Raising a lower bound with T1 and T2 operators, a few at a time: one Al–C σ bond and one C–H σ bond of the singlet [CH3][Al] with its C–Al bond stretched to 4.90 Å

The singlet CH₃Al (SMILES [CH3][Al]), with its C–Al bond stretched from 2.01 to 4.90 Å. Bond lengths in Å: C–H5 1.10. We keep 4 electrons in 4 localized RHF/6-31G orbitals, and freeze the other 18. Filled in the mean field: 1 = σ(C–H5), 2 = σ(C–Al). Empty: 3 = σ*(C–Al), 4 = σ*(C–H5).

Let a_p and b_p remove an up and a down electron from orbital p, and E_pq = a_p†a_q + b_p†b_q. Then H = Σ h_pq E_pq + ½ Σ (pq|rs) (E_pq E_rs − δ_qr E_ps) is defined by these rounded integrals, with h_pq = h_qp and (pq|rs) = (qp|rs) = (rs|pq). Any others are set to zero. That can drop small repulsion integrals, apart from their mean field, which we add to h. With that and the rounding, this H is only a model of the active space. Energies are in millihartree.
h11 = −1871, h22 = −1234, h33 = −830, h44 = −1050, h12 = −158, h13 = 42, h14 = −118, h23 = −402, h24 = −60, h34 = −24
(11|11) = 663, (11|22) = 329, (11|33) = 218, (11|44) = 621, (22|22) = 375, (22|33) = 263, (22|44) = 339, (33|33) = 267, (33|44) = 222, (44|44) = 626
(12|12) = 20, (13|13) = 12, (14|14) = 156, (23|23) = 122, (24|24) = 20, (34|34) = 11
(11|12) = 36, (11|13) = −30, (11|14) = −11, (11|23) = 142, (11|24) = 33, (11|34) = 9, (22|12) = 26, (22|13) = 3, (22|14) = 72, (22|23) = 128, (22|24) = 7, (33|12) = 7, (33|13) = 7, (33|14) = 40, (33|23) = 16, (33|24) = 2, (33|34) = −2, (44|12) = 30, (44|13) = −29, (44|14) = −11, (44|23) = 150, (44|24) = 25, (44|34) = 5
(12|13) = 10, (12|14) = 12, (12|23) = 18, (12|24) = 17, (12|34) = 10, (13|14) = 6, (13|23) = −7, (13|24) = 8, (13|34) = 7, (14|23) = 45, (14|34) = −12, (23|24) = 5, (23|34) = −2, (24|34) = 13

E₀ is the lowest energy of this finite-basis H for N↑ = 2 up and N↓ = 2 down electrons. Write u_p = a_p†a_p and d_p = b_p†b_p for the occupations. ⟨H⟩ is linear in the moments, the expectation values of normal-ordered products, which make up the reduced density matrices (RDMs). As H is real, we can take the state to be real, so that a product and its adjoint have the same moment. We also average every state over exchanging up and down, so that ⟨d1⟩ = ⟨u1⟩ and so on. Minimizing ⟨H⟩ over all values of the moments that meet a chosen set of necessary conditions is a semidefinite program, and gives a lower bound (the variational 2-RDM method, or bootstrap).

The N-representability conditions that we impose are:
- Sum rules: ⟨(N↑ − 2)X⟩ = ⟨(N↓ − 2)X⟩ = 0, where X is 1, a_p†a_q or b_p†b_q.
- The square O†O has ⟨O†O⟩ ≥ 0 for every real combination O of the operators in a chosen basis, so that their moment matrix ⟨A†B⟩ is positive semidefinite. It has a block for each way of changing N↑ and N↓, up to exchanging them: a†a (with b†b and 1), a†b, aa, ba, a†a†, a†b†, a and a†. Complete blocks give the P (pair), Q (hole pair) and G (particle–hole) conditions.

For a cubic operator O, the three-body terms cancel in the anticommutator {O†, O} = O†O + OO†, which we take as its square. So ⟨{O†, O}⟩ ≥ 0 is one more condition on the same moments (Erdahl). Cubic operators in the basis get blocks of their own, with entries ⟨{A†, B}⟩. The blocks are a†aa (with b†ba) and b†aa, which if complete give the T2 condition, and aaa and baa, which give T1.

This H is small enough to diagonalize, so we do that first. To make a trial state, we take the main kets of the exact lowest state, and optimize and round their amplitudes. This trial state, which we don't normalize, gives an upper bound. In its kets, pq creates the singlet pair a_p†b_q† + a_q†b_p†, and pp creates a_p†b_p†.
ψ = 1000|11 22⟩ − 567|11 33⟩ − 249|11 23⟩ − 106|12 33⟩ − 92|22 44⟩ + 54|33 44⟩ + 49|13 22⟩ − 28|14 23⟩ − 25|22 33⟩ + 23|23 44⟩ + 22|14 22⟩ − 17|13 24⟩ − 13|14 33⟩ − 12|11 24⟩ − 11|22 34⟩ − 10|11 34⟩ + 8|24 33⟩ + 6|13 44⟩
Its energy is U ≈ −3985.233, and its correlation energy, counted from its first ket, is 89. The orbitals hold 1.96, 1.46, 0.56 and 0.02 electrons. By the gap we mean U minus the lower bound, and by a gain or loss a rise or fall of the lower bound. We also use E₀ to judge our progress and decide when to stop.

We start with every linear and quadratic operator in the basis. The bound is then −3986.321.

At each step we look for single operators or small groups that would rule out the current minimizer, and shortlist them, mainly by cheap estimates that use ψ. We try each candidate by solving again, and keep the one that raises the bound most per operator. Those that we show or work through are picked afterwards: the winner, and a sample that favours large gains and violations. Choices are made before rounding, and ties or very near ties are broken arbitrarily. Gains, losses and computed bounds follow from the rounded gaps, so a very small gain or loss shows as zero. Moments, matrix entries, weights and other diagnostics are each rounded from unrounded values, so they can disagree in the last digits, or show as zero when small. Numbers are computed in floating point unless they are called proved. Proved bounds are rounded outwards, and the windows between them come from the printed numbers, as do percentages. By the minimizer we mean the optimal moments, taken near their analytic centre if they aren't unique.

The dual solution is a certificate: it writes ⟨H⟩ as the bound plus nonnegative terms, such as weighted squares. A term's slack is its value in ψ, so the slacks add up to the gap and show where the bound, or ψ, falls short. In a tight certificate, an operator's square can therefore have a large weight only if the operator nearly annihilates ψ. A certificate's split into squares isn't unique, so squares that we quote in different places can come from different splits. If a square averages to −v at the minimizer, forcing it up to zero should raise the bound by about kv²/2, where k is its stiffness. A new operator often gains more than that, since it allows other squares too. One extra solve gives the stiffness of every square: 1/k = gᵀ(∇²Φ)⁻¹g, where g is the gradient of that average with respect to the independent moments, and Φ = −μ Σ log det is the interior-point solver's barrier, summed over the blocks and scalar inequalities, at the central path's point with μ = gap/200.

Step 1. The gap is 1.088. We try 23 candidates, and show 8.
Slack in each block or other part of the certificate, leaving out any that rounds to zero: a†a 0.52, a†b 0.37, aa 0.01, ba 0.11, a†a† 0.02, a†b† 0.06.
(a) The minimizer has ⟨u4d4⟩ = 0.0096 (0.0084 in ψ) and ⟨a1†b2†b4a2⟩ = −0.0067 (−0.0037 in ψ; coefficient 68 in ⟨H⟩, counting every term with this moment). For A = b4†a4a1 and B = b2†a4a2,
⟨{A†, A}⟩ = ⟨u4⟩ + ⟨u1u4⟩ − ⟨u1d4⟩ − ⟨u4d4⟩ = 0.00020
⟨{A†, B}⟩ = −⟨a1†b2†b4a2⟩ = 0.0067, ⟨{B†, B}⟩ = ⟨u2⟩ + ⟨u2u4⟩ − ⟨u2d2⟩ − ⟨u2d4⟩ = 0.050
So O = A − 0.1B has ⟨{O†, O}⟩ = −0.00064, against 0.00045 in ψ.
Adding b2†a4a2 and b4†a4a1 would give the enlarged matrix the lowest eigenvalue −0.00069, whose eigenvector's square has stiffness 520000, which suggests a gain of 0.12. They gain 0.131, though neither helps alone.
(b) The minimizer has ⟨u2u3⟩ = 0.0092 (0.0099 in ψ) and ⟨u4⟩ = 0.0106 (0.0099 in ψ). For A = b4a3a2 and B = b2a3a1,
⟨{A†, A}⟩ = 1 − ⟨u2⟩ − ⟨u3⟩ − ⟨u4⟩ + ⟨u2u3⟩ + ⟨u2d4⟩ + ⟨u3d4⟩ = 0.00020
⟨{A†, B}⟩ = ⟨a1†b2†b4a2⟩ = −0.0067, ⟨{B†, B}⟩ = 1 − ⟨u1⟩ − ⟨u2⟩ − ⟨u3⟩ + ⟨u1u3⟩ + ⟨u1d2⟩ + ⟨u2d3⟩ = 0.050
So O = A + 0.1B has ⟨{O†, O}⟩ = −0.00064, against 0.00045 in ψ.
Adding b2a3a1 and b4a3a2 would give eigenvalue −0.00069 and stiffness 520000, so we expect 0.12. They gain 0.131, though neither helps alone.
(c) The minimizer has ⟨u4d4⟩ = 0.0096 (0.0084 in ψ) and ⟨a1†b3†b4a3⟩ = 0.0051 (0.0027 in ψ; coefficient 28 in ⟨H⟩). For A = b4†a4a1 and B = b3†a4a3,
⟨{A†, A}⟩ = ⟨u4⟩ + ⟨u1u4⟩ − ⟨u1d4⟩ − ⟨u4d4⟩ = 0.00020
⟨{A†, B}⟩ = −⟨a1†b3†b4a3⟩ = −0.0051, ⟨{B†, B}⟩ = ⟨u3⟩ + ⟨u3u4⟩ − ⟨u3d3⟩ − ⟨u3d4⟩ = 0.044
So O = A + 0.1B has ⟨{O†, O}⟩ = −0.00038, against 0.00057 in ψ.
Adding b3†a4a3 and b4†a4a1 would give eigenvalue −0.00039 and stiffness 360000, so we expect 0.027. They gain 0.030, though neither helps alone.
Gains from other candidates: b3†a4a1 and b4†a4a1 → 0.099; b3a2a1 and b4a3a2 → 0.030; b3a3a1 and b4a3a2 → 0.070; b2a3a2 and b4a3a2 → 0.042; b3a3a2 and b4a3a2 → 0.099.
We keep b2†a4a2 and b4†a4a1. The new certificate has b2†a4a2 in the square of b4†a4a1 − 0.12 b2†a4a2, with weight 334.

Step 2. The gap is 0.957. We try 25 candidates, and show 9.
Terms with most slack, taking at most one from each block: the square of b4†a4a1 − 0.12 b2†a4a2 with weight 334 has 0.17; the square of u3 + d3 + 0.91 u2 − 1.98 + … with weight 168 has 0.14; the square of a1†b4 − 0.4 a1†b1 + 0.24 a2†b2 − 0.17 a3†b2 + … with weight 179 has 0.09.
(a) The minimizer has ⟨d2a3†a4⟩ = 0.0011 (0.0024 in ψ; coefficient 0 in ⟨H⟩) and ⟨u4⟩ = 0.0105 (0.0099 in ψ). For A = b4a3a2 and B = b3a3a2,
⟨{A†, A}⟩ = 1 − ⟨u2⟩ − ⟨u3⟩ − ⟨u4⟩ + ⟨u2u3⟩ + ⟨u2d4⟩ + ⟨u3d4⟩ = 0.00067
⟨{A†, B}⟩ = −⟨a3†a4⟩ + ⟨d2a3†a4⟩ + ⟨d3a3†a4⟩ = −0.00251, ⟨{B†, B}⟩ = 1 − ⟨u2⟩ − 2⟨u3⟩ + ⟨u2u3⟩ + ⟨u2d3⟩ + ⟨u3d3⟩ = 0.0073
So O = A + 0.3B has ⟨{O†, O}⟩ = −0.00018, against 0.00079 in ψ.
Adding b3a3a2 and b4a3a2 would give eigenvalue −0.00017 and stiffness 370000, so we expect 0.005. They gain 0.005, though neither helps alone.
(b) The minimizer has ⟨u4d4⟩ = 0.0091 (0.0084 in ψ) and ⟨a1†b2†b4a2⟩ = −0.0058 (−0.0037 in ψ; coefficient 68 in ⟨H⟩). For A = b4†a4a1, B = b2†a4a2 and C = b4†a3a2,
⟨{A†, A}⟩ = ⟨u4⟩ + ⟨u1u4⟩ − ⟨u1d4⟩ − ⟨u4d4⟩ = 0.00067
⟨{A†, B}⟩ = −⟨a1†b2†b4a2⟩ = 0.00578, ⟨{B†, B}⟩ = ⟨u2⟩ + ⟨u2u4⟩ − ⟨u2d2⟩ − ⟨u2d4⟩ = 0.050
⟨{A†, C}⟩ = ⟨a1†a4†a3a2⟩ = 0.0009, ⟨{B†, C}⟩ = −⟨a2†b3†b4a4⟩ = −0.0035, ⟨{C†, C}⟩ = ⟨u4⟩ + ⟨u2u3⟩ − ⟨u2d4⟩ − ⟨u3d4⟩ = 0.009
So O = A − 0.13B − 0.1C has ⟨{O†, O}⟩ = −0.00017, against 0.00049 in ψ.
Adding b4†a3a2 would give eigenvalue −0.00019 and stiffness 1900000, so we expect 0.034. It gains 0.046.
Gains from other candidates: b1†a4a2 → 0.006; b1†a4a3 → 0.014; b2†a2a1 → 0.012; b2†a3a1 → 0.012; b2†a4a1 → 0.001; b3†a4a1 → 0.016; b4†a3a1 → 0.023.
We keep b4†a3a2, which takes two electrons from σ(C–Al) and σ*(C–Al) and puts one into σ*(C–H5).

Step 3. The gap is 0.911. We try 25 candidates, and show 6.
Gains from some candidates: b1†a4a3 → 0.015; b2†a2a1 → 0.017; b2†a2a1, b2†a3a2 and b4†a4a2 → 0.047; b2†a3a1 → 0.014; b4†a2a1 → 0.021; b4†a3a1 → 0.034.
A larger group can help where its members can't. So when progress is slow, we may also add many of a block's operators at once, and repeatedly drop those that the certificate needs least. Of the groups along the way that are small enough for one step (never over 14) and keep over 15% of the gain that the pruning starts with, we take the one that gains most per operator. Blocks that are hardly violated or lack fewer than four operators are left out. A dash means that the operators added gain too little to be worth pruning, or that pruning left no such group. In block a†aa the pruning starts from only 64 of the missing operators.
block | lowest eigenvalue if complete | missing operators | gain from all | group left by pruning | its gain | per operator
a†aa | −0.0054 | 88 | 0.889 | – | – | –
b†aa | −0.0037 | 21 | 0.858 | b1†a2a1, b1†a3a1, b1†a4a1, b1†a3a2, b1†a4a2, b2†a2a1, b2†a3a1, b2†a3a2, b4†a2a1, b4†a4a2 | 0.584 | 0.058
baa | −0.0037 | 24 | 0.858 | b1a3a1, b4a3a1, b1a4a1, b2a4a1, b1a3a2, b4a3a2, b1a4a2, b2a4a2, b1a4a3, b2a4a3, b4a4a3 | 0.545 | 0.050
We keep b1†a2a1, b1†a3a1, b1†a4a1, b1†a3a2, b1†a4a2, b2†a2a1, b2†a3a1, b2†a3a2, b4†a2a1 and b4†a4a2.

Step 4. The gap is 0.327. We try 21 candidates, and show 11.
Terms with most slack: the square of a1†a4 + b1†b4 − 0.84 u3 + 1.45 + … with weight 115 has 0.08; the square of b1†a3a2 − 0.77 b4†a4a2 + 0.68 b1†a3a1 + 0.6 b1†a2a1 + … with weight 89 has 0.033; the square of b3a3 − 0.83 b4a4 − 0.6 b3a2 − 0.6 b2a3 + … with weight 69 has 0.033.
(a) The minimizer has ⟨a1†a3⟩ = 0.0159 (0.0143 in ψ; coefficient 168 in ⟨H⟩) and ⟨u3⟩ = 0.2761 (0.2780 in ψ). For A = b1†a3a2, B = b3†a3a2 and C = b2†a2a1,
⟨{A†, A}⟩ = ⟨u1⟩ − ⟨u1d2⟩ − ⟨u1d3⟩ + ⟨u2u3⟩ = 0.00087
⟨{A†, B}⟩ = ⟨a1†a3⟩ − ⟨d2a1†a3⟩ − ⟨d3a1†a3⟩ = 0.00174, ⟨{B†, B}⟩ = ⟨u3⟩ + ⟨u2u3⟩ − ⟨u2d3⟩ − ⟨u3d3⟩ = 0.0023
⟨{A†, C}⟩ = ⟨a1†b1†b3a2⟩ = −0.0048, ⟨{B†, C}⟩ = ⟨a1†b3†b2a3⟩ = −0.0089, ⟨{C†, C}⟩ = ⟨u2⟩ + ⟨u1u2⟩ − ⟨u1d2⟩ − ⟨u2d2⟩ = 0.043
So O = A − 0.9B − 0.1C has ⟨{O†, O}⟩ = −0.00061, against 0.00039 in ψ.
Adding b3†a3a2 would give eigenvalue −0.00079 and stiffness 77000, so we expect 0.024. It gains 0.048.
(b) For A = b2a3a2, B = b4a3a1 and C = b2a3a1,
⟨{A†, A}⟩ = 1 − 2⟨u2⟩ − ⟨u3⟩ + ⟨u2u3⟩ + ⟨u2d2⟩ + ⟨u2d3⟩ = 0.002412
⟨{A†, B}⟩ = ⟨a1†b4†b2a2⟩ = 0.000814, ⟨{B†, B}⟩ = 1 − ⟨u1⟩ − ⟨u3⟩ − ⟨u4⟩ + ⟨u1u3⟩ + ⟨u1d4⟩ + ⟨u3d4⟩ = 0.00164
⟨{A†, C}⟩ = −⟨a1†a2⟩ + ⟨u3a1†a2⟩ + ⟨d2a1†a2⟩ = 0.01063, ⟨{B†, C}⟩ = −⟨a2†a4⟩ + ⟨d1a2†a4⟩ + ⟨d3a2†a4⟩ = 0.00093, ⟨{C†, C}⟩ = 1 − ⟨u1⟩ − ⟨u2⟩ − ⟨u3⟩ + ⟨u1u3⟩ + ⟨u1d2⟩ + ⟨u2d3⟩ = 0.0505
So O = A − 0.4B − 0.2C has ⟨{O†, O}⟩ = −0.000060, against 0.00046 in ψ.
Adding b2a3a1, b4a3a1 and b2a3a2 would give eigenvalue −0.000050 and stiffness 220000, so we expect less than 0.001. They gain 0.000.
(c) The minimizer has ⟨d1a1†a3⟩ = 0.0171 (0.0151 in ψ; coefficient −120 in ⟨H⟩) and ⟨u1d3⟩ = 0.2646 (0.2669 in ψ). For A = b1a4a1 and B = b3a4a1,
⟨{A†, A}⟩ = 1 − 2⟨u1⟩ − ⟨u4⟩ + ⟨u1u4⟩ + ⟨u1d1⟩ + ⟨u1d4⟩ = 0.00087
⟨{A†, B}⟩ = −⟨a1†a3⟩ + ⟨d1a1†a3⟩ + ⟨d4a1†a3⟩ = 0.00174, ⟨{B†, B}⟩ = 1 − ⟨u1⟩ − ⟨u3⟩ − ⟨u4⟩ + ⟨u1u4⟩ + ⟨u1d3⟩ + ⟨u3d4⟩ = 0.0023
So O = A − 0.7B has ⟨{O†, O}⟩ = −0.00044, against 0.00030 in ψ.
Adding b1a4a1 and b3a4a1 would give eigenvalue −0.00030 and stiffness 190000, so we expect 0.009. They gain 0.009, though neither helps alone.
Gains from other candidates: b2†a4a1 → 0.047; b2†a4a3 → 0.033; b3†a2a1 → 0.029; b3†a3a1 → 0.046; b3†a3a2 and b3†a4a3 → 0.063; b4†a3a1 → 0.022; b4†a4a3 → 0.035; b4a2a1, b4a3a1 and b4a3a2 → 0.006.
We keep b3†a3a2, which takes two electrons from σ(C–Al) and σ*(C–Al) and puts one into σ*(C–Al). The new certificate has b3†a3a2 in the square of b1†a4a1 + 0.73 b4†a4a1 − 0.64 b3†a3a2 + 0.17 b2†a3a2 + …, with weight 104, and its cross terms with b3†a3a2 supply 22 of the coefficient 64 of ⟨d3a2†a3⟩ in ⟨H⟩.

Step 5. The gap is 0.279. We try 17 candidates, and show 7.
Slack by part: a†a 0.149, a†b 0.003, ba 0.058, a†b† 0.017, b†aa 0.052.
(a) The minimizer has ⟨u1d3⟩ = 0.2645 (0.2669 in ψ). For A = b4a2a1, B = b3a2a1 and C = b2a2a1,
⟨{A†, A}⟩ = 1 − ⟨u1⟩ − ⟨u2⟩ − ⟨u4⟩ + ⟨u1u2⟩ + ⟨u1d4⟩ + ⟨u2d4⟩ = 0.0008
⟨{A†, B}⟩ = −⟨a3†a4⟩ + ⟨d1a3†a4⟩ + ⟨d2a3†a4⟩ = 0.00367, ⟨{B†, B}⟩ = 1 − ⟨u1⟩ − ⟨u2⟩ − ⟨u3⟩ + ⟨u1u2⟩ + ⟨u1d3⟩ + ⟨u2d3⟩ = 0.0437
⟨{A†, C}⟩ = −⟨a2†a4⟩ + ⟨d1a2†a4⟩ + ⟨d2a2†a4⟩ = −0.0064, ⟨{B†, C}⟩ = −⟨a2†a3⟩ + ⟨d1a2†a3⟩ + ⟨d2a2†a3⟩ = −0.1673, ⟨{C†, C}⟩ = 1 − ⟨u1⟩ − 2⟨u2⟩ + ⟨u1u2⟩ + ⟨u1d2⟩ + ⟨u2d2⟩ = 0.678
So O = A − 0.7B − 0.15C has ⟨{O†, O}⟩ = −0.00088, against 0.00054 in ψ.
Adding b2a2a1, b3a2a1 and b4a2a1 would give eigenvalue −0.00066 and stiffness 31000, so we expect 0.007. They gain 0.008, though none of them helps alone.
(b) The minimizer has ⟨d2a2†a4⟩ = −0.0066 (−0.0082 in ψ; coefficient 28 in ⟨H⟩). For A = b2†a4a1, B = b2†a2a1, C = b2†a3a1 and D = b2†a4a2,
⟨{A†, A}⟩ = ⟨u2⟩ + ⟨u1u4⟩ − ⟨u1d2⟩ − ⟨u2d4⟩ = 0.00233
⟨{A†, B}⟩ = ⟨u1a2†a4⟩ − ⟨d2a2†a4⟩ = 0.00011, ⟨{B†, B}⟩ = ⟨u2⟩ + ⟨u1u2⟩ − ⟨u1d2⟩ − ⟨u2d2⟩ = 0.04226
⟨{A†, C}⟩ = ⟨u1a3†a4⟩ − ⟨d2a3†a4⟩ = 0.00210, ⟨{B†, C}⟩ = ⟨u1a2†a3⟩ − ⟨d2a2†a3⟩ = 0.09554, ⟨{C†, C}⟩ = ⟨u2⟩ + ⟨u1u3⟩ − ⟨u1d2⟩ − ⟨u2d3⟩ = 0.2194
⟨{A†, D}⟩ = ⟨u4a1†a2⟩ − ⟨d2a1†a2⟩ = −0.0102, ⟨{B†, D}⟩ = −⟨u2a1†a4⟩ + ⟨d2a1†a4⟩ = −0.0040, ⟨{C†, D}⟩ = ⟨a1†a3†a4a2⟩ = −0.0091, ⟨{D†, D}⟩ = ⟨u2⟩ + ⟨u2u4⟩ − ⟨u2d2⟩ − ⟨u2d4⟩ = 0.050
So O = A + 0.8B − 0.34C + 0.2D has ⟨{O†, O}⟩ = −0.00061, against 0.0010 in ψ.
Adding b2†a4a1 would give eigenvalue −0.00080 and stiffness 26000, so we expect 0.008. It gains 0.037.
Gains from other candidates: b1†a4a3 → 0.024; b2†a4a3 → 0.026; b3†a4a3 → 0.015; b3†a4a3 and b4†a4a3 → 0.064; b4†a4a3 → 0.018.
We keep b2†a4a1, which takes two electrons from σ(C–H5) and σ*(C–H5) and puts one into σ(C–Al). Since b2†a4a1 takes an electron from the nearly empty σ*(C–H5), and its adjoint puts an electron into the nearly full σ(C–H5), both nearly annihilate ψ, and its square averages to only 0.0022 there. The new certificate has b2†a4a1 in the square of b1†a2a1 + 0.98 b2†a4a1 − 0.97 b4†a4a1 − 0.79 b2†a3a2 + …, with weight 47, and its cross terms with b2†a4a1 supply −91 of the coefficient −240 of ⟨a2†a4⟩ in ⟨H⟩.

Step 6. The gap is 0.242. We try 20 candidates, and show 6.
Terms with most slack: the square of u3 + d3 − 0.82 a2†a3 − 1.65 + … with weight 81 has 0.08; the square of b3a3 − 0.52 b3a2 − 0.52 b2a3 − 0.49 b4a4 + … with weight 99 has 0.033; the square of b1†a3a2 + 0.38 b1†a3a1 + 0.34 b1†a4a1 + 0.29 b2†a3a2 + … with weight 252 has 0.022.
add | lowest eigenvector of the enlarged matrix | eigenvalue −v | eigenvector's square in ψ | k | kv²/2 | gain
b1†a4a3 | 0.5 b2†a3a2 − 0.4 b2†a4a1 + 0.4 b3†a3a2 + 0.04 b1†a4a3 + … | −0.00026 | 0.000031 | 700000 | 0.024 | 0.034
b2†a4a3 | 0.5 b2†a4a2 + 0.4 b1†a2a1 + 0.4 b1†a3a1 − 0.1 b2†a4a3 + … | −0.00025 | 0.000030 | 95000 | 0.003 | 0.019
b3†a2a1, b3†a4a2, b3†a4a3 | 0.5 b2†a4a2 − 0.5 b3†a4a3 − 0.4 b3†a4a2 + 0.3 b2†a3a1 + … | −0.00067 | 0.000075 | 94000 | 0.021 | 0.060
b3†a3a1 | 0.5 b2†a2a1 − 0.5 b3†a3a1 − 0.4 b2†a3a1 − 0.3 b2†a4a1 + … | −0.00041 | 0.00010 | 91000 | 0.008 | 0.017
b3†a4a2 | 0.6 b2†a4a2 + 0.4 b2†a3a2 + 0.4 b3†a3a2 − 0.2 b3†a4a2 + … | −0.00031 | 0.000034 | 110000 | 0.005 | 0.014
b2a2a1, b3a2a1, b4a2a1 | 0.9 b4a2a1 − 0.5 b3a2a1 − 0.1 b2a2a1 | −0.00015 | 0.00026 | 57000 | 0.001 | 0.001
We keep b1†a4a3, which takes two electrons from σ*(C–Al) and σ*(C–H5) and puts one into σ(C–H5).

Step 7. The gap is 0.208. We try 18 candidates, and show 7.
add | eigenvector | −v | in ψ | k | kv²/2 | gain
b2†a4a3 | 0.5 b2†a4a2 + 0.4 b1†a3a1 − 0.3 b1†a3a2 − 0.1 b2†a4a3 + … | −0.00030 | 0.000022 | 57000 | 0.003 | 0.021
b3†a2a1 | 0.7 b1†a3a1 − 0.3 b2†a4a1 − 0.3 b2†a3a2 + 0.3 b3†a2a1 + … | −0.00034 | 0.000020 | 87000 | 0.005 | 0.013
b3†a3a1 | 0.6 b3†a3a1 − 0.5 b2†a2a1 + 0.4 b2†a3a1 − 0.3 b1†a4a1 + … | −0.00054 | 0.000057 | 110000 | 0.016 | 0.031
b3†a4a1 | 0.6 b3†a4a1 + 0.6 b1†a2a1 + 0.3 b2†a2a1 − 0.3 b2†a4a1 + … | −0.00027 | 0.000032 | 130000 | 0.005 | 0.018
b3†a4a2, b3†a4a3 | 0.5 b3†a4a3 − 0.5 b2†a4a2 + 0.5 b3†a4a2 − 0.2 b1†a3a1 + … | −0.00056 | 0.000087 | 82000 | 0.013 | 0.038
b3†a4a2, b3†a4a3, b4†a4a3 | 0.5 b2†a4a2 − 0.4 b3†a4a3 − 0.4 b3†a4a2 + 0.4 b4†a4a3 + … | −0.00066 | 0.000092 | 110000 | 0.024 | 0.061
b4†a3a1 | 0.8 b4†a3a2 − 0.5 b2†a2a1 − 0.3 b4†a4a2 − 0.2 b4†a3a1 + … | −0.00022 | 0.000030 | 270000 | 0.007 | 0.025
We keep b3†a3a1, which takes two electrons from σ(C–H5) and σ*(C–Al) and puts one into σ*(C–Al).

Step 8. The gap is 0.177. We try 12 candidates, and show 8.
Terms with most slack: the square of u3 + d3 − 0.78 a2†a3 − 1.54 + … with weight 72 has 0.067; the square of b1†a3a2 + 0.18 b4†a4a1 + 0.17 b1†a4a1 − 0.15 b2†a4a1 + … with weight 560 has 0.017.
(a) For A = b2a4a3, B = b2a4a1 and C = b3a4a3,
⟨{A†, A}⟩ = 1 − ⟨u2⟩ − ⟨u3⟩ − ⟨u4⟩ + ⟨u2d3⟩ + ⟨u2d4⟩ + ⟨u3u4⟩ = 0.04208
⟨{A†, B}⟩ = −⟨a1†a3⟩ + ⟨u4a1†a3⟩ + ⟨d2a1†a3⟩ = 0.01690, ⟨{B†, B}⟩ = 1 − ⟨u1⟩ − ⟨u2⟩ − ⟨u4⟩ + ⟨u1u4⟩ + ⟨u1d2⟩ + ⟨u2d4⟩ = 0.00786
⟨{A†, C}⟩ = −⟨a2†a3⟩ + ⟨d3a2†a3⟩ + ⟨d4a2†a3⟩ = 0.16822, ⟨{B†, C}⟩ = ⟨a1†b2†b3a3⟩ = 0.07017, ⟨{C†, C}⟩ = 1 − 2⟨u3⟩ − ⟨u4⟩ + ⟨u3u4⟩ + ⟨u3d3⟩ + ⟨u3d4⟩ = 0.6756
So O = A + 0.7B − 0.32C has ⟨{O†, O}⟩ = −0.00032, against 0.000057 in ψ.
Adding b2a4a1, b2a4a3 and b3a4a3 would give eigenvalue −0.00020 and stiffness 50000, so we expect 0.001. They gain 0.002.
(b) For A = b2†a2a1, B = b2†a3a2, C = b3†a3a1 and D = b3†a2a1,
⟨{A†, A}⟩ = ⟨u2⟩ + ⟨u1u2⟩ − ⟨u1d2⟩ − ⟨u2d2⟩ = 0.04208
⟨{A†, B}⟩ = −⟨u2a1†a3⟩ + ⟨d2a1†a3⟩ = 0.01690, ⟨{B†, B}⟩ = ⟨u2⟩ + ⟨u2u3⟩ − ⟨u2d2⟩ − ⟨u2d3⟩ = 0.00786
⟨{A†, C}⟩ = −⟨a2†b3†b2a3⟩ = −0.04174, ⟨{B†, C}⟩ = −⟨a1†b2†b3a2⟩ = −0.01696, ⟨{C†, C}⟩ = ⟨u3⟩ + ⟨u1u3⟩ − ⟨u1d3⟩ − ⟨u3d3⟩ = 0.0432
⟨{A†, D}⟩ = ⟨a2†a3⟩ − ⟨d1a2†a3⟩ − ⟨d2a2†a3⟩ = 0.16822, ⟨{B†, D}⟩ = ⟨a1†b2†b3a3⟩ = 0.07017, ⟨{C†, D}⟩ = ⟨u1a2†a3⟩ − ⟨d3a2†a3⟩ = −0.1687, ⟨{D†, D}⟩ = ⟨u3⟩ + ⟨u1u2⟩ − ⟨u1d3⟩ − ⟨u2d3⟩ = 0.6756
So O = A + 0.9B − 0.5C − 0.46D has ⟨{O†, O}⟩ = −0.00084, against 0.00032 in ψ.
Adding b3†a2a1 would give eigenvalue −0.00070 and stiffness 93000, so we expect 0.023. It gains 0.063.
Gains from other candidates: b2†a4a3 → 0.027; b3†a4a1 → 0.015; b3†a4a2 → 0.009; b3†a4a3 → 0.008; b4†a3a1 → 0.015; b4†a4a3 → 0.012.
We keep b3†a2a1, which takes two electrons from σ(C–H5) and σ(C–Al) and puts one into σ*(C–Al). To see why b2†a2a1 and b3†a2a1 go together, note that b2†a2a1|11 23⟩ = −b3†a2a1|11 22⟩. These kets have amplitudes −249 and 1000 in ψ, so they cancel in b2†a2a1 − 0.25 b3†a2a1. Its square averages to 0.00027 in ψ, against 0.042 for b2†a2a1 alone. The new certificate has b3†a2a1 in the square of b2†a2a1 − 0.85 b3†a3a1 + 0.73 b4†a4a2 − 0.4 b3†a2a1 − 0.26 b3†a3a2 + …, with weight 80, and its cross terms with b3†a2a1 supply 17 of the coefficient 28 of ⟨d3a1†a3⟩ in ⟨H⟩.

Step 9. The gap is 0.114. We try 15 candidates, and show 7.
Slack by part: a†a 0.039, a†b 0.002, ba 0.029, a†b† 0.016, b†aa 0.028.
Terms with most slack: the square of a1†a4 + b1†b4 + 0.12 a2†a3 + 0.12 b2†b3 + … with weight 336 has 0.024; the square of b3a3 + 0.39 b2a2 − 0.38 b4a4 − 0.34 b3a2 + … with weight 139 has 0.022; the square of b1†a3a2 + 0.27 b1†a2a1 + 0.17 b2†a2a1 + 0.11 b4†a4a2 + … with weight 421 has 0.020.
The minimizer has ⟨u3d4⟩ = 0.00363 (0.00336 in ψ). For A = b4†a3a2, B = b4†a4a1, C = b4†a3a1 and D = b1†a4a3,
⟨{A†, A}⟩ = ⟨u4⟩ + ⟨u2u3⟩ − ⟨u2d4⟩ − ⟨u3d4⟩ = 0.009537
⟨{A†, B}⟩ = ⟨a1†a4†a3a2⟩ = 0.000700, ⟨{B†, B}⟩ = ⟨u4⟩ + ⟨u1u4⟩ − ⟨u1d4⟩ − ⟨u4d4⟩ = 0.00078
⟨{A†, C}⟩ = ⟨u3a1†a2⟩ − ⟨d4a1†a2⟩ = 0.05004, ⟨{B†, C}⟩ = ⟨u1a3†a4⟩ − ⟨d4a3†a4⟩ = 0.00424, ⟨{C†, C}⟩ = ⟨u4⟩ + ⟨u1u3⟩ − ⟨u1d4⟩ − ⟨u3d4⟩ = 0.2699
⟨{A†, D}⟩ = ⟨a1†b2†b4a4⟩ = −0.0030, ⟨{B†, D}⟩ = −⟨a1†b1†b4a3⟩ = 0.0046, ⟨{C†, D}⟩ = ⟨a1†b1†b4a4⟩ = −0.0906, ⟨{D†, D}⟩ = ⟨u1⟩ − ⟨u1d3⟩ − ⟨u1d4⟩ + ⟨u3u4⟩ = 0.72
So O = A + 0.3B − 0.2C − 0.02D has ⟨{O†, O}⟩ = −0.000074, against 0.000042 in ψ.
Adding b4†a3a1 would give eigenvalue −0.00018 and stiffness 1100000, so we expect 0.018. It gains 0.040.
Gains from other candidates: b2†a4a3 and b4†a4a3 → 0.046; b3†a4a1 → 0.021; b3†a4a2 and b4†a4a3 → 0.046; b3†a4a3 → 0.012; b3†a4a3 and b4†a4a3 → 0.047; b4†a4a3 → 0.036.
We keep b4†a3a1, which takes two electrons from σ(C–H5) and σ*(C–Al) and puts one into σ*(C–H5). Note that b4†a3a2|12 33⟩ = b4†a3a1|11 33⟩. These kets have amplitudes −106 and −567 in ψ, so they cancel in b4†a3a2 − 0.19 b4†a3a1. Its square averages to 0.00030 in ψ, against 0.010 for b4†a3a2 alone. The new certificate has b4†a3a1 in the square of b4†a3a2 + 0.32 b1†a4a1 + 0.32 b4†a4a1 − 0.2 b4†a3a1 + 0.16 b2†a3a2 + …, with weight 411, and its cross terms with b4†a3a1 supply 26 of the coefficient 68 of ⟨a1†b2†b4a2⟩ in ⟨H⟩.

With 19 operators added, the bound is −3985.307 and the gap is 0.074. We stop here, because little is left to gain in this way.

To judge what completing one block would gain, we can add up kv²/2 over the negative eigenvectors that it would have at the last minimizer:
block | lowest eigenvalue | Σ kv²/2 | gain
a†aa | −0.00035 | 0.028 | 0.053
b†aa | −0.00024 | 0.003 | 0.021
aaa | 0 | 0 | 0.000
baa | −0.00024 | 0.003 | 0.021
Completing every cubic block would leave a gap of 0.019.

The sum-of-squares certificate for the conditions that we chose, rounded to rational numbers and verified in exact arithmetic, proves E₀ ≥ −3985.308. These are some of its main squares:
weight | operator | slack
160 | a2†b2† + 0.49 a1†b1† + 0.44 a3†b3† + 0.23 a1†b2† + … | 0.008
541 | b1†a3a2 − 0.16 b1†a3a1 + 0.12 b2†a3a1 − 0.1 b1†a4a1 + … | 0.008
424 | b4†a3a2 + 0.31 b4†a4a1 + 0.3 b1†a4a1 − 0.19 b4†a3a1 + … | 0.004
339 | b2†a3a2 + 0.5 b3†a3a2 − 0.22 b2†a4a1 − 0.11 b3†a3a1 + … | 0.001
153 | b2†a2a1 + 0.66 b4†a4a2 − 0.62 b3†a3a1 + 0.35 b1†a2a1 + … | 0.002
52 | b1†a3a1 − 0.76 b1†a4a1 − 0.63 b4†a4a1 + 0.48 b2†a4a1 + … | 0.001
Note that a2†b2†|11 33⟩ = a3†b3†|11 22⟩. These kets have amplitudes −567 and 1000 in ψ, so they cancel in a2†b2† + 0.57 a3†b3†. Its square averages to 0.0003 in ψ, against 0.22 for a2†b2† alone.

With the trial state, we have proved −3985.308 ≤ E₀ ≤ −3985.233, a window of 0.075, or 0.084% of ψ's correlation energy. Our earlier diagonalization gave E₀ ≈ −3985.252, so the lower bound is off by 0.056 and the upper by 0.019.